Testing second-order perturbation theory for a Coulomb-plus-linear potential on the half-line

(a) A particle on the half-line x > 0, with ψ(0) = 0, has H = −d²/dx² + V with V = 2x/5 − 2/x (ħ²/2m = 1). E₀ is its lowest energy. Let C be the energy through second order in P = 2x/5. First order is too high and the second-order term is negative, which suggests E₀ ≥ C. Prove or refute this.
(b) As in (a), with V = x − 2/x and P = x.

Bounds are rounded outwards (lower ones down, upper ones up), and energy variances are rounded up. Gaps and percentages come from the rounded numbers as printed.

(a) Writing ψ = xf(x) makes f a radial function in 3 dimensions, with ∇²f = f″ + 2f′/x and weight x².

Without P the state is φ = e^(−x), at energy −1. Averaging over the normalized φ², ⟨xⁿ⁺¹⟩/⟨xⁿ⟩ = (n + 3)/2, so ⟨x⟩ = 3/2, ⟨x²⟩ = 3 and ⟨x³⟩ = 15/2. Then the first order is ⟨2x/5⟩ = 3/5. The correction gφ solves −∇²g + 2g′ = 3/5 − 2x/5, and matching powers gives g = −x²/10. The second order is
  ⟨g(P − 3/5)⟩ = ⟨−x³/25 + 3x²/50⟩ = −3/10 + 9/50 = −3/25
so C = −1 + 3/5 − 3/25 = −13/25 = −0.52.

Let E₁ be the next level. The Coulomb potential V₀ = −4/x has levels eₙ = −4/(n + 1)². Since
  x(V − V₀ − 16/9) = 2x²/5 − 16x/9 + 2 = (2/5)(x − 20/9)² + 2/81 ≥ 0
min–max gives E₁ ≥ −1 + 16/9 = 7/9. If E₁ ≥ ρ, then (H − E₀)(H − ρ) ≥ 0, so a state of mean energy η < ρ and variance σ² gives Temple's bounds η − σ²/(ρ − η) ≤ E₀ ≤ η.

For f = φ = e^(−11x/10), (H + 121/100)f = (2x/5 + 1/(5x))φ. Averaging over the normalized φ², ⟨xⁿ⁺¹⟩/⟨xⁿ⟩ = 5(n + 3)/11, so ⟨1/x²⟩ = 121/50, ⟨1/x⟩ = 11/10, ⟨x⟩ = 15/11 and ⟨x²⟩ = 300/121. Then
  (f, (H + 121/100)f) = ⟨2x/5 + 1/(5x)⟩ = 6/11 + 11/50 = 421/550
  ‖(H + 121/100)f‖² = ⟨4x²/25 + 4/25 + 1/(25x²)⟩ = 48/121 + 4/25 + 121/1250 = 98841/151250
so η = −121/100 + 421/550 = −489/1100 and σ² = 98841/151250 − (421/550)² < 0.0676. Thus E₀ ≥ −489/1100 − 0.0676/(7/9 + 489/1100) > −0.500. That exceeds C, so the claim is true here.

So −0.500 ≤ E₀ ≤ −0.444, a gap of 3.9% of the kinetic energy (1.43). Numerically (uncertified) E₀ ≈ −0.4713. On the same scale the lower bound misses it by 2.0%, and the upper by 1.9%. C = −0.52 lies below the numerical E₀ by 3.4% of that scale.

(b) Without P the state is φ = e^(−x), at energy −1. Averaging over the normalized φ², ⟨xⁿ⁺¹⟩/⟨xⁿ⟩ = (n + 3)/2, so ⟨x⟩ = 3/2, ⟨x²⟩ = 3 and ⟨x³⟩ = 15/2. Then the first order is ⟨x⟩ = 3/2. The correction gφ solves −∇²g + 2g′ = 3/2 − x, and matching powers gives g = −x²/4. The second order is
  ⟨g(P − 3/2)⟩ = ⟨−x³/4 + 3x²/8⟩ = −15/8 + 9/8 = −3/4
so C = −1 + 3/2 − 3/4 = −1/4 = −0.25.

For real W(x), integrating ‖f′ + Wf‖² by parts gives H = A†A + U, with A = d/dx + W and U = V + div W − W², where div W = W′ + 2W/x (it is enough to treat f that vanish near x = 0). As A†A ≥ 0, E₀ ≥ inf U, and a number lies under U if the difference can be written with no negative term. With W = a, U = x − a² + (2a − 2)/x, and inf U is largest near a = 1.30. For W = 4/3,
  div W = 8/(3x) and W² = 16/9
  U = x − 16/9 + 2/(3x)
  x(U + 1/6) = x² − 29x/18 + 2/3 = (x − 29/36)² + 23/1296 ≥ 0
so E₀ ≥ −1/6 > −0.1667. That exceeds C, so the claim is true here.

Upper bound. The mean energy of any trial state is at least E₀. The state f = e^(−ax) has ⟨xⁿ⁺¹⟩/⟨xⁿ⟩ = (n + 3)/(2a), and kinetic energy a². So ⟨H⟩ = a² + 3/(2a) − 2a, which has a minimum near a = 1.39, and a = 4/3 gives E₀ ≤ 16/9 + 9/8 − 8/3 = 17/72 < 0.2362.

A more flexible state does better. Take f = (1 + 3x/2)φ with φ = e^(−2x), so that f′/φ = −3x − 1/2. Averaging over the normalized φ², ⟨xⁿ⁺¹⟩/⟨xⁿ⟩ = (n + 3)/4, so ⟨1/x⟩ = 2, ⟨x⟩ = 3/4, ⟨x²⟩ = 3/4 and ⟨x³⟩ = 15/16. Then
  norm = ⟨9x²/4 + 3x + 1⟩ = 27/16 + 9/4 + 1 = 79/16
  kinetic = ⟨9x² + 3x + 1/4⟩ = 27/4 + 9/4 + 1/4 = 37/4
  potential = ⟨9x³/4 + 3x² − 7x/2 − 6 − 2/x⟩ = 135/64 + 9/4 − 21/8 − 6 − 4 = −529/64
and E₀ ≤ (37/4 − 529/64)/(79/16) = 63/316 < 0.1994.

So −0.1667 ≤ E₀ ≤ 0.1994, a gap of 19% of the kinetic energy (1.88). Numerically (uncertified) E₀ ≈ 0.19484. On the same scale the lower bound misses it by 19%, and the upper bounds 0.2362 and 0.1994 by 2.2% and 0.24%. C = −0.25 lies below the numerical E₀ by 24% of that scale.